Testing a local energy checked on a grid for an exponential well

(a) A particle in three dimensions has H = −∇² + V with V = −20e^(−r) (ħ²/2m = 1). E₀ is its lowest energy. The ground state has no node, so work among s states. On u = rψ, with u(0) = 0, H acts as −u″ + Vu. Put z = 1 − e^(−r) ∈ (0, 1), so that z′ = 1 − z and V = 20z − 20. Let C be the least value of Hξ/ξ at z = 1/4, 1/2 and 3/4, where ξ > 0 stands for u and has −ξ′/ξ = 11z/3 − 2/(3z). Prove or refute the claim E₀ ≥ C.
(b) As in (a), with V = −36e^(−r) (which becomes 36z − 36) and −ξ′/ξ = 6z − 1/z.

Bounds are rounded outwards (lower ones down, upper ones up), and in the proof C is rounded towards E₀. Gaps and percentages come from the rounded numbers as printed.

(a) The local energy is 20z − 20 + (2/(3z²) − 2/(3z) + 11/3 − 11z/3) − (4/(9z²) − 44/9 + 121z²/9) = 2/(9z²) − 2/(3z) − 103/9 + 49z/3 − 121z²/9, with the values
  z = 1/4: 32/9 − 8/3 − 103/9 + 49/12 − 121/144 = −117/16
  z = 1/2: 8/9 − 4/3 − 103/9 + 49/6 − 121/36 = −85/12
  z = 3/4: 32/81 − 8/9 − 103/9 + 49/4 − 121/16 = −9397/1296
so C = −117/16 < −7.312. But as z → 1 it tends to 2/9 − 2/3 − 103/9 + 49/3 − 121/9 = −9, which is lower, so Barta's inequality with ξ does not give C.

For real W(r), integrating ‖u′ + Wu‖² by parts gives H = A†A + U, with A = d/dr + W and U = V + W′ − W² (it is enough to treat u that vanish near r = 0). As A†A ≥ 0, E₀ ≥ inf U, and a number lies under U if the difference can be written with no negative term. With W = a/z + bz + kz², U = −(a² + a)/z² + a/z − 2ab + b − 20 + (−2ak − b + 2k + 20)z − (b² + 2k)z² − 2bkz³ − k²z⁴, and inf U is largest near a = −0.896, b = 5.33 and k = −2.14. For W = −9/(10z) + 53z/10 − 2z²,
  W′ = 9/(10z²) − 9/(10z) + 53/10 − 93z/10 + 4z² and W² = 81/(100z²) − 477/50 + 18z/5 + 2809z²/100 − 106z³/5 + 4z⁴
  U = 9/(100z²) − 9/(10z) − 129/25 + 71z/10 − 2409z²/100 + 106z³/5 − 4z⁴
  z²(U + 4259/625) = 9/100 − 9z/10 + 1034z²/625 + 71z³/10 − 2409z⁴/100 + 106z⁵/5 − 4z⁶ = (z − 1/5)²[(z − 2/3)²[z(214/15 − 4z) + 223/50] + (1 − z)(713/2700 − z/4) + 1/270] + 3z/625 ≥ 0
so E₀ ≥ −4259/625 > −6.815. That exceeds C, so the claim is true here.

Upper bound. The mean energy of any trial state is at least E₀. The state u = z e^(−ar) has ⟨zⁿ⁺¹⟩/⟨zⁿ⟩ = (n + 3)/(2a + n + 3), and kinetic energy a(a + 1). So ⟨H⟩ = a(a + 1) − 20 + 60/(2a + 3), which has a minimum near a = 1.35, and a = 3/2 gives E₀ ≤ 15/4 − 20 + 10 = −25/4 = −6.25.

A more flexible state does better. Take u = (1 + 4z)φ with φ = z e^(−2r), so that u′/φ = 1/z + 5 − 16z. Averaging over the normalized φ², ⟨zⁿ⁺¹⟩/⟨zⁿ⟩ = (n + 3)/(n + 7), so ⟨1/z²⟩ = 15, ⟨1/z⟩ = 3, ⟨z⟩ = 3/7, ⟨z²⟩ = 3/14 and ⟨z³⟩ = 5/42. Then
  norm = ⟨1 + 8z + 16z²⟩ = 1 + 24/7 + 24/7 = 55/7
  kinetic = ⟨1/z² + 10/z − 7 − 160z + 256z²⟩ = 15 + 30 − 7 − 480/7 + 384/7 = 170/7
  potential = ⟨−20 − 140z − 160z² + 320z³⟩ = −20 − 60 − 240/7 + 800/21 = −1600/21
and E₀ ≤ (170/7 − 1600/21)/(55/7) = −218/33 < −6.606.

So −6.815 ≤ E₀ ≤ −6.606, a gap of 3.2% of the binding energy. Numerically (uncertified) E₀ ≈ −6.6241. On the same scale the lower bound misses it by 2.9%, and the upper bounds −6.250 and −6.606 by 5.6% and 0.27%. C = −7.3125 lies below the numerical E₀ by 10% of that scale.

(b) The local energy is 36z − 36 + (1/z² − 1/z + 6 − 6z) − (1/z² − 12 + 36z²) = −1/z − 18 + 30z − 36z², with the values
  z = 1/4: −4 − 18 + 15/2 − 9/4 = −67/4
  z = 1/2: −2 − 18 + 15 − 9 = −14
  z = 3/4: −4/3 − 18 + 45/2 − 81/4 = −205/12
so C = −205/12 < −17.08. But as z → 1 it tends to −1 − 18 + 30 − 36 = −25, which is lower, so Barta's inequality with ξ does not give C.

With W = a/z + bz + kz², U = −(a² + a)/z² + a/z − 2ab + b − 36 + (−2ak − b + 2k + 36)z − (b² + 2k)z² − 2bkz³ − k²z⁴, and inf U is largest near a = −0.908, b = 7.74 and k = −3.63. For W = −9/(10z) + 77z/10 − 18z²/5,
  W′ = 9/(10z²) − 9/(10z) + 77/10 − 149z/10 + 36z²/5 and W² = 81/(100z²) − 693/50 + 162z/25 + 5929z²/100 − 1386z³/25 + 324z⁴/25
  U = 9/(100z²) − 9/(10z) − 361/25 + 731z/50 − 5209z²/100 + 1386z³/25 − 324z⁴/25
  z²(U + 6231/400) = 9/100 − 9z/10 + 91z²/80 + 731z³/50 − 5209z⁴/100 + 1386z⁵/25 − 324z⁶/25 = (z − 1/6)²[(z − 1/2)²[z(954/25 − 324z/25) + 271/100] + 4(z − 13/20)² + 7/240 + z/150] + (1/4)(z − 3/10)² + 1/1080 + 37z/10800 ≥ 0
so E₀ ≥ −6231/400 > −15.58. That exceeds C, so the claim is true here.

Upper bound. The state u = z e^(−ar) has ⟨zⁿ⁺¹⟩/⟨zⁿ⟩ = (n + 3)/(2a + n + 3), and kinetic energy a(a + 1). So ⟨H⟩ = a(a + 1) − 36 + 108/(2a + 3), which has a minimum near a = 1.87, and a = 2 gives E₀ ≤ 6 − 36 + 108/7 = −102/7 < −14.57.

A more flexible state does better. Take u = (1 + 7z)φ with φ = z e^(−3r), so that u′/φ = 1/z + 10 − 35z. Averaging over the normalized φ², ⟨zⁿ⁺¹⟩/⟨zⁿ⟩ = (n + 3)/(n + 9), so ⟨1/z²⟩ = 28, ⟨1/z⟩ = 4, ⟨z⟩ = 1/3, ⟨z²⟩ = 2/15 and ⟨z³⟩ = 2/33. Then
  norm = ⟨1 + 14z + 49z²⟩ = 1 + 14/3 + 98/15 = 61/5
  kinetic = ⟨1/z² + 20/z + 30 − 700z + 1225z²⟩ = 28 + 80 + 30 − 700/3 + 490/3 = 68
  potential = ⟨−36 − 468z − 1260z² + 1764z³⟩ = −36 − 156 − 168 + 1176/11 = −2784/11
and E₀ ≤ (68 − 2784/11)/(61/5) = −10180/671 < −15.17.

So −15.58 ≤ E₀ ≤ −15.17, a gap of 2.7% of the binding energy. Numerically (uncertified) E₀ ≈ −15.216. On the same scale the lower bound misses it by 2.4%, and the upper bounds −14.57 and −15.17 by 4.2% and 0.30%. C ≈ −17.083 lies below the numerical E₀ by 12% of that scale.